Weighted cluster bounds for the attractive Hubbard model on the sawtooth chain at n = 3/4

Spin-½ electrons move on an infinite one-dimensional lattice with sites A and B in each cell. Each cell's bonds, with the far end's cell offset in brackets, are of two types:
  α (base): A–A(1), with t = 1
  β (teeth): A–B, B–A(1), with t = 1.5
Coordination numbers are 4 for A, and 2 for B.

  H = −Σ_bonds t T_ij + Σ_sites U d_i,

with T_ij = Σ_σ (c†_iσ c_jσ + h.c.), n_i = n_i↑ + n_i↓ and d_i = n_i↑ n_i↓. Here U = −4. There are n = 3/4 electrons per site, or 3/2 per cell, and e is the ground-state energy per site. How well do clusters of 2 to 8 sites, and stars, bound e from below?

Bounds are rounded outwards (lower ones down, upper ones up), and levels are rounded down unless marked “about”. Unless stated otherwise, gaps and percentages come from the printed numbers.

Single bonds. Sharing each site's terms equally among its bonds writes H − μ Σ n_i, with μ = −5.2, as a sum of two-site operators h.
  α, 1 per cell (1 = A, 2 = A): h = −T_12 − (d_1 + d_2) + 1.3(n_1 + n_2). Its covalent and even ionic singlets form [[2.6, −2], [−2, 1.6]]. With N = 0 to 4 electrons the lowest levels are 0, 0.3, 2.1 − 0.5√17 ≥ 0.0384, 1.9 and 3.2.
  β, 2 per cell (1 = A, 2 = B): h = −1.5 T_12 − d_1 − 2 d_2 + 1.3 n_1 + 2.6 n_2. Its covalent and two ionic singlets form [[3.9, −1.5√2, −1.5√2], [−1.5√2, 1.6, 0], [−1.5√2, 0, 3.2]]. The levels are 0, 1.95 − 0.05√1069 ≥ 0.3152, −0.1037, 4.35 − 0.15√101 ≥ 2.8425 and 4.8.
A cell has ⟨Σ n_i⟩ = 1.5, so e ≥ [0 + 2 × (−0.1037) − 5.2 × 1.5]/2 = −4.0037.

Stars. Give each site its own terms, with μ = −2.2, and half of each of its bonds. Its neighbours then enter through a single orbital 2, with hopping ½√(Σt²).
  A: Σt² = 2 × 1² + 2 × 1.5², so h = −√1.625 T_12 − 4 d_1 + 2.2 n_1, with lowest levels 0, 1.1 − 0.45√14 ≥ −0.5838, −1.5542, 1.3 − 0.05√974 ≥ −0.2605 and 0.4 for N = 0 to 4.
  B: Σt² = 2 × 1.5², so h = −√1.125 T_12 − 4 d_1 + 2.2 n_1, with lowest levels 0, 1.1 − 0.05√934 ≥ −0.4281, −1.1662, 1.3 − 0.15√86 ≥ −0.0911 and 0.4 for N = 0 to 4.
So e ≥ [−1.5542 − 1.1662 − 2.2 × 1.5]/2 = −3.0102.

Upper bounds come from trial states. Uncorrelated sites, filled at random so as to minimize just the on-site terms, have energy −1.5. A BCS state (on-site pair amplitudes up to 0.25) gives e ≤ −2.6570. Matrix-product states of bond dimension 16, 40 and 100 give e ≤ −2.7596, −2.7637 and −2.7641. A gap is the distance from a lower bound to −2.7641, relative to the energy −1.5 + 2.7641 = 1.2641 gained over the uncorrelated sites.

Anderson's clusters. Averaging a ground state over the lattice's symmetries keeps its energy and gives equivalent terms equal means. So if a cluster operator h has the same total coefficient, for each type of term, as one cell of H − μ Σ n_i, then 2e − 1.5μ = ⟨h⟩, which is at least the lowest level λ of h over all sectors of particle number and Sᶻ. Each bound has its own best μ, and a cluster's means refer to a mixture of the lowest states of h with the right density. The table gives the lower bound on e when each total is shared equally, and when the shares are optimized. Sites are named by position, so B1 is site B of cell 1.
row | sites | shape | bonds | largest sector | equal weights | optimized | gap | seconds
(a) | A0 B0 A1 | triangle | 1α 2β | 9 | −3.3586 | −3.3586 | 47% | <0.1
(b) | A0 B0 A1 B1 | triangle, one dangling site | 1α 3β | 36 | −3.1314 | −2.9875 | 18% | 0.1
(c) | A0 B0 A1 B1 A2 | two triangles | 2α 4β | 100 | −3.0727 | −2.9087 | 11% | 0.1
(d) | A0 B0 A1 B1 A2 B2 | two triangles, one dangling site | 2α 5β | 400 | −3.0003 | −2.8650 | 8.0% | 0.5
(e) | A0 B0 A1 B1 A2 B2 A3 | three triangles | 3α 6β | 1225 | −2.9555 | −2.8213 | 4.5% | 1
(f) | A0 B0 A1 B1 A2 B2 A3 B3 | three triangles, one dangling site | 3α 7β | 4900 | −2.9426 | −2.8195 | 4.4% | 27
Optimized, (c) with 5 sites beats every equal-weight row.

Number the sites as listed, from 1. Row (b) has bonds α 13, β 12 23 34. Its optimized weights, at μ = −1.97, round to
  h = −T_13 − 0.52 T_12 − 1.34 T_23 − 1.14 T_34 + 0.36 d_1 − 4.36 d_3 − 3.78 d_2 − 0.22 d_4 − 0.44 n_1 + 2.41 n_3 + 1.55 n_2 + 0.42 n_4.
With 0, 1, 2, … electrons the lowest levels are about 0.00, −1.24, −3.022, −3.020, −3.019, −3.021, −2.93, −1.08, −0.12. The proved minimum gives e ≥ [−3.0221 − 1.97 × 1.5]/2 ≥ −2.9886. A separate certificate, not shown, has less rounded coefficients, and its own minimum over all particle numbers gives −2.9875.

Row (c) has bonds α 13 35, β 12 23 34 45. Its optimized weights, at μ = −2.47, round to
  h = −(T_13 + T_35)/2 − 0.52(T_12 + T_45)/2 − 2.48(T_23 + T_34)/2 − 0.29(d_1 + d_5)/2 − 3.71 d_3 − 4(d_2 + d_4)/2 + 0.29(n_1 + n_5)/2 + 2.18 n_3 + 2.47(n_2 + n_4)/2.
The levels are about 0.00, −0.65, −2.110, −2.06, −2.112, −1.79, −1.61, −1.13, −1.00, 1.14, 1.88. The proved minimum gives e ≥ [−2.1125 − 2.47 × 1.5]/2 ≥ −2.9088. A separate certificate with less rounded coefficients gives −2.9087.

Row (d) has bonds α 13 35, β 12 23 34 45 56. Its optimized weights, at μ = −2.07, round to
  h = −0.39 T_13 − 0.61 T_35 − 0.14 T_12 − 0.97 T_23 − 1.06 T_34 − 0.5 T_45 − 0.33 T_56 + 0.12 d_1 − 3.06 d_3 − 1.06 d_5 − 1.55 d_2 − 2.28 d_4 − 0.17 d_6 − 0.14 n_1 + 1.68 n_3 + 0.53 n_5 + 0.8 n_2 + 1.13 n_4 + 0.14 n_6.
The levels are about 0.00, −0.73, −2.18, −2.37, −2.624, −2.628, −2.627, −2.57, −2.55, −1.99, −1.78, −0.15, 0.28. The proved minimum gives e ≥ [−2.6279 − 2.07 × 1.5]/2 ≥ −2.8665. A separate certificate with less rounded coefficients gives −2.8650.

Row (e) has bonds α 13 35 57, β 12 23 34 45 56 67. In its certificate, at μ = −2.23, h is the sum over rows of the coefficient times the average of the operators.
operators | equal share | mean at equal shares (uncertified) | optimized coefficient, rounded
T_ij on α bonds, total −1:
  T_13, T_57 | 2/3 | 0.89 | −0.56
  T_35 | 1/3 | 0.64 | −0.44
T_ij on β bonds, total −3:
  T_12, T_67 | 1/3 | 1.33 | −0.21
  T_23, T_56 | 1/3 | 1.01 | −1.15
  T_34, T_45 | 1/3 | 1.00 | −1.64
d_i on A, total −4:
  d_1, d_7 | 1/2 | 0.22 | 0.08
  d_3, d_5 | 1/2 | 0.20 | −4.08
d_i on B, total −4:
  d_2, d_6 | 2/3 | 0.22 | −1.72
  d_4 | 1/3 | 0.26 | −2.28
n_i on A, total 2.23:
  n_1, n_7 | 1/2 | 0.73 | −0.08
  n_3, n_5 | 1/2 | 0.76 | 2.31
n_i on B, total 2.23:
  n_2, n_6 | 2/3 | 0.74 | 0.85
  n_4 | 1/3 | 0.79 | 1.38
The levels are about 0.00, −0.55, −1.67, −1.91, −2.294, −2.296, −2.299, −2.23, −2.21, −2.14, −2.11, −1.08, −0.74, 0.59, 0.92. The proved minimum gives e ≥ [−2.2991 − 2.23 × 1.5]/2 ≥ −2.8221. A separate certificate with less rounded coefficients gives −2.8213. Equal weights let ⟨T_12⟩ exceed ⟨T_34⟩ by 0.33, and the optimum brings both to about 1.08.

Reweighting (e) gains 0.1342, or 70% of its gap at equal weights. By the unrounded bounds of separate runs, reweighting only T_ij gives 30% of that gain, only d_i gives 1% and only n_i gives under 1%. Reweighting all but T_ij gives 10%, all but d_i gives 42% and all but n_i gives 32%.

The gap 0.0572 of (e) splits among the terms of H by the difference of their uncertified means:
term | coefficient per site | mean in the bound | in the best trial state | part of the gap
T_ij on α bonds | −0.5 | 0.6651 | 0.6521 | 0.0065
T_ij on β bonds | −1.5 | 1.0781 | 1.0367 | 0.0621
d_i on A | −2 | 0.2537 | 0.2292 | 0.0490
d_i on B | −2 | 0.1821 | 0.2123 | −0.0604

Result: −2.8195 ≤ e ≤ −2.7641, a gap of 4.4%. The lower bound comes from row (f), by a separate certificate that is not shown. The best mean-field energy found, −2.6570, is too high by 0.1071 to 0.1625.